Ground-state bootstrap of two planar rotors with ferromagnetic coupling

The angles φⱼ have period 2π, and nⱼ = −i ∂/∂φⱼ has no cut-off. H = n₁² + 2n₂² + V, with
  V = −4 cos(φ₁ − φ₂) + 4 cos 3φ₁ + 4 cos 3φ₂.
Bound the ground energy E₀ on both sides.

Bounds are rounded outwards (lower ones down, upper ones up). Gaps and growth factors come from the printed numbers.

The ground state is invariant under (φ₁, φ₂) → (−φ₁, −φ₂). For an angle θ, write i[H, θ] = 2κm with [θ, m] = i, and V′ = i[m, V]. The stationarity of m sin tθ is the recursion 2κt⟨m cos tθ m⟩ = ⟨V′ sin tθ⟩ − ½κt³⟨cos tθ⟩. For instance, at t = 1:
  θ = 3φ₁: κ = 9, m = (1/3)n₁, V′ = (4 sin(φ₁ − φ₂) − 12 sin 3φ₁)/3
    ⟨m cos θ m⟩ = (−12 − 27⟨cos 3φ₁⟩ + 4⟨cos(2φ₁ + φ₂)⟩ − 4⟨cos(4φ₁ − φ₂)⟩ + 12⟨cos 6φ₁⟩)/108
  θ = φ₁ − φ₂: κ = 3, m = (n₁ − 2n₂)/3, V′ = 4 sin(φ₁ − φ₂) − 4 sin 3φ₁ + 8 sin 3φ₂
    ⟨m cos θ m⟩ = (4 − 3⟨cos(φ₁ − φ₂)⟩ − 4⟨cos(2φ₁ + φ₂)⟩ − 8⟨cos(φ₁ + 2φ₂)⟩ − 4⟨cos(2φ₁ − 2φ₂)⟩ + 4⟨cos(4φ₁ − φ₂)⟩ + 8⟨cos(φ₁ − 4φ₂)⟩)/12
  θ = 3φ₂: κ = 18, m = (1/3)n₂, V′ = (−4 sin(φ₁ − φ₂) − 12 sin 3φ₂)/3
    ⟨m cos θ m⟩ = (−6 + 2⟨cos(φ₁ + 2φ₂)⟩ − 27⟨cos 3φ₂⟩ − 2⟨cos(φ₁ − 4φ₂)⟩ + 6⟨cos 6φ₂⟩)/108

For a real periodic F, H is the local energy ε = (H exp F)/exp F plus a positive form in the operators ∂ⱼ − ∂ⱼF. Take
  F = 0.3 cos(φ₁ − φ₂) − 0.3 cos 3φ₁ − 0.2 cos 3φ₂
  ∂₁F = −0.3 sin(φ₁ − φ₂) + 0.9 sin 3φ₁
  ∂₂F = 0.3 sin(φ₁ − φ₂) + 0.6 sin 3φ₂
  ε = −0.9 − 3.1 cos(φ₁ − φ₂) + 1.3 cos 3φ₁ + 0.27 cos(2φ₁ + φ₂) + 0.36 cos(φ₁ + 2φ₂) + 0.4 cos 3φ₂ + 0.135 cos(2φ₁ − 2φ₂) − 0.27 cos(4φ₁ − φ₂) − 0.36 cos(φ₁ − 4φ₂) + 0.405 cos 6φ₁ + 0.36 cos 6φ₂
A sum of squares proves ε ≥ −5.3, so E₀ ≥ −5.3. With more harmonics,
  F = 0.64 cos(φ₁ − φ₂) − 0.35 cos 3φ₁ − 0.16 cos(φ₁ + 2φ₂) − 0.13 cos 3φ₂ − 0.01 cos 6φ₁
  ε = −1.43475 − 2.3296 cos(φ₁ − φ₂) + 0.787 cos 3φ₁ + 0.9792 cos(2φ₁ + φ₂) − 0.9408 cos(φ₁ + 2φ₂) + 1.3528 cos 3φ₂ + 0.4464 cos(2φ₁ − 2φ₂) − 0.672 cos(4φ₁ − φ₂) − 0.4992 cos(φ₁ − 4φ₂) + 0.19125 cos 6φ₁ + 0.0384 cos(5φ₁ + φ₂) + 0.168 cos(4φ₁ + 2φ₂) + 0.1152 cos(2φ₁ + 4φ₂) + 0.2496 cos(φ₁ + 5φ₂) + 0.1521 cos 6φ₂ − 0.0096 cos(5φ₁ − 2φ₂) − 0.0384 cos(7φ₁ − φ₂) + 0.063 cos 9φ₁ + 0.0096 cos(7φ₁ + 2φ₂) + 0.0018 cos 12φ₁
Now ε ≥ −4.4, so E₀ ≥ −4.4.

At level L, an operator O combines products of up to L of V's exponentials, and of up to L − 1 with one nⱼ. Every state has ⟨O†O⟩ ≥ 0, and the ground state is stationary and has ⟨O†[H, O]⟩ ≥ 0 too. The least and greatest ⟨H⟩ that they allow bound E₀, by exactly checked semidefinite duals. The gap is from the lower bound to the best trial energy, relative to the energy gained from V, −E₀ ≈ 3.37.

L | operators | lower, from ⟨O†O⟩ alone | lower | upper | gap | seconds
1 | 9 | −5.01 | −4.22 | none | 0.25 | 0.08
2 | 39 | −3.433 | −3.388 | 2.33 | 0.0042 | 0.7
3 | 105 | −3.3755 | −3.3738208 | 0.11 | 9.8×10⁻⁷ | 15

Trial states give E₀ ≤ −3.15 (a product state) and E₀ ≤ −3.3738175 (all |nⱼ| ≤ 15). With constraints left out at level 2:

restriction | lower | distance from the best trial energy grows by
no exponential multiplies an nⱼ | −3.50 | ×8.9
⟨O†[H, O]⟩ ≥ 0 only at level 1, stationarity kept | −3.421 | ×3.3
no product of two exponentials | −3.58 | ×15
no new operator uses 3φ₁ | −3.60 | ×16
no new operator uses φ₁ − φ₂ | −3.61 | ×17

The constraints bound other means too. The last two columns are uncertified.

mean of | certified at level 2, with ⟨H⟩ ≤ the trial energy | an optimum of ⟨O†O⟩ ≥ 0 at level 1 | product state
cos(φ₁ − φ₂) | [0.744, 0.781] | 0.79 | 0.76
cos 3φ₁ | [−0.484, −0.430] | −0.54 | −0.50
cos 3φ₂ | [−0.309, −0.277] | −0.44 | −0.31
n₁² | [1.14, 1.38] | 0.97 | 1.53
n₁n₂ | [−0.225, −0.171] | −0.12 | 0 within 10⁻⁴
n₂² | [0.667, 0.764] | 0.55 | 0.81

Second-order perturbation theory gives −4.000, which is provably too low. The harmonic approximation min V + ½Σω, with min V ≈ −12 and ω ≈ 8.86, 12.71, gives −1.215, which is provably too high.